Classical Heisenberg spins on the rectangular lattice, with J₁, J₂ and J₃

The infinite rectangular lattice consists of the integer points (x, y), with metric R² = x² + 2y². Each site has a classical unit vector S in three dimensions, and H = Σ J Sᵢ·Sⱼ, counting each pair once, with couplings labelled by symmetry class.

class | R² | example | pairs per site
1 | 1 | (0,0) to (1,0) | 1
2 | 2 | (0,0) to (0,1) | 1
3 | 3 | (0,0) to (1,1) | 2

Bound the ground-state energy per site, E₀, for (J₁, J₂, J₃) = (4, 2, 1), (−3, −2, 1), (−10, −4, 1) and (5, 1, 2).

The Luttinger–Tisza method relaxes |S| = 1 on every site to ⟨|S|²⟩ = 1 on average. The energy is then a quadratic form in Fourier modes, so E₀ ≥ min λ(k), where λ is Λ = ½ Σ J e^(ik·r), summed over the separations r. Here k·r = ux + vy.
Λ = J₁ cos u + J₂ cos v + 2J₃ cos u cos v

Symmetric points of the zone give:
k₁ = (0°, 0°): J₁ + J₂ + 2J₃
k₂ = (180°, 0°): J₂ − J₁ − 2J₃
k₃ = (0°, 180°): J₁ − J₂ − 2J₃
k₄ = (180°, 180°): 2J₃ − J₁ − J₂

For (4, 2, 1), in terms of each class's mean C = ⟨Sᵢ·Sⱼ⟩, the energy per site is E = 4C₁ + 2C₂ + 2C₃ ≥ −8. A squared sum of the spins a, b, c, … of a cluster is never negative, and averaging it over the cluster's symmetry images constrains these means. Brackets give the classes of its pairs.
On the rectangle a (0,0), b (1,0), c (0,1), d (1,1) [ab, cd in class 1; ac, bd in 2; ad, bc in 3], ⟨|a + b + c + d|²⟩ = 4 + 4C₁ + 4C₂ + 4C₃, so L₁ = 1 + C₁ + C₂ + C₃ ≥ 0. So E + 4 = 2L₁ + 2(1 + C₁) ≥ 0.
In floating point, λ = 8, −4, 0, −4 at the symmetric points. The least found is −4, at k₂ and k₄.
Collinear spins at azimuth k·r on the site at r, with k = (180°, 180°), all at polar angle 90° (as whenever none is given), have C = (−1, −1, 1) and E = −4. So E₀ = −4. Relative to the size of the upper bound, the gaps were 100% (bonds) and 0 (squares). The lower bound used only ⟨|S|²⟩ = 1, so it holds for every mode. The uniform mode has eigenvalue 8, so at magnetization M, E ≥ −4 + 12M², and a field h ≥ 24, which adds −hM, saturates the spins.

For (−3, −2, 1), E = −3C₁ − 2C₂ + 2C₃ ≥ −7.
On the sites of L₁, ⟨|a − b − c + d|²⟩ = 4 − 4C₁ − 4C₂ + 4C₃, so L₂ = 1 − C₁ − C₂ + C₃ ≥ 0. So E + 3 = 2L₂ + (1 − C₁) ≥ 0.
Here λ = −3, −1, −3, 7 at the symmetric points. The least found is −3, at k₁ and k₃.
Collinear spins with k = (0°, 180°) have C = (1, −1, −1) and E = −3. So E₀ = −3. The gaps were 133% (bonds) and 0 (squares).

For (−10, −4, 1), E = −10C₁ − 4C₂ + 2C₃ ≥ −16. Better, E + 12 = 2L₂ + 8(1 − C₁) + 2(1 − C₂) ≥ 0.
Here λ = −12, 4, −8, 16 at the symmetric points. The least found is −12, at k₁.
Collinear spins with k = (0°, 0°) have C = (1, 1, 1) and E = −12. So E₀ = −12. The gaps were 33% (bonds) and 0 (squares).

For (5, 1, 2), E = 5C₁ + C₂ + 4C₃ ≥ −10. Better, E + 8 = L₁ + 4(1 + C₁) + 3(1 + C₃) ≥ 0.
Here λ = 10, −8, 0, −2 at the symmetric points. The least found is −8, at k₂.
Collinear spins with k = (180°, 0°) have C = (−1, 1, −1) and E = −8. So E₀ = −8. The gaps were 25% (bonds) and 0 (squares).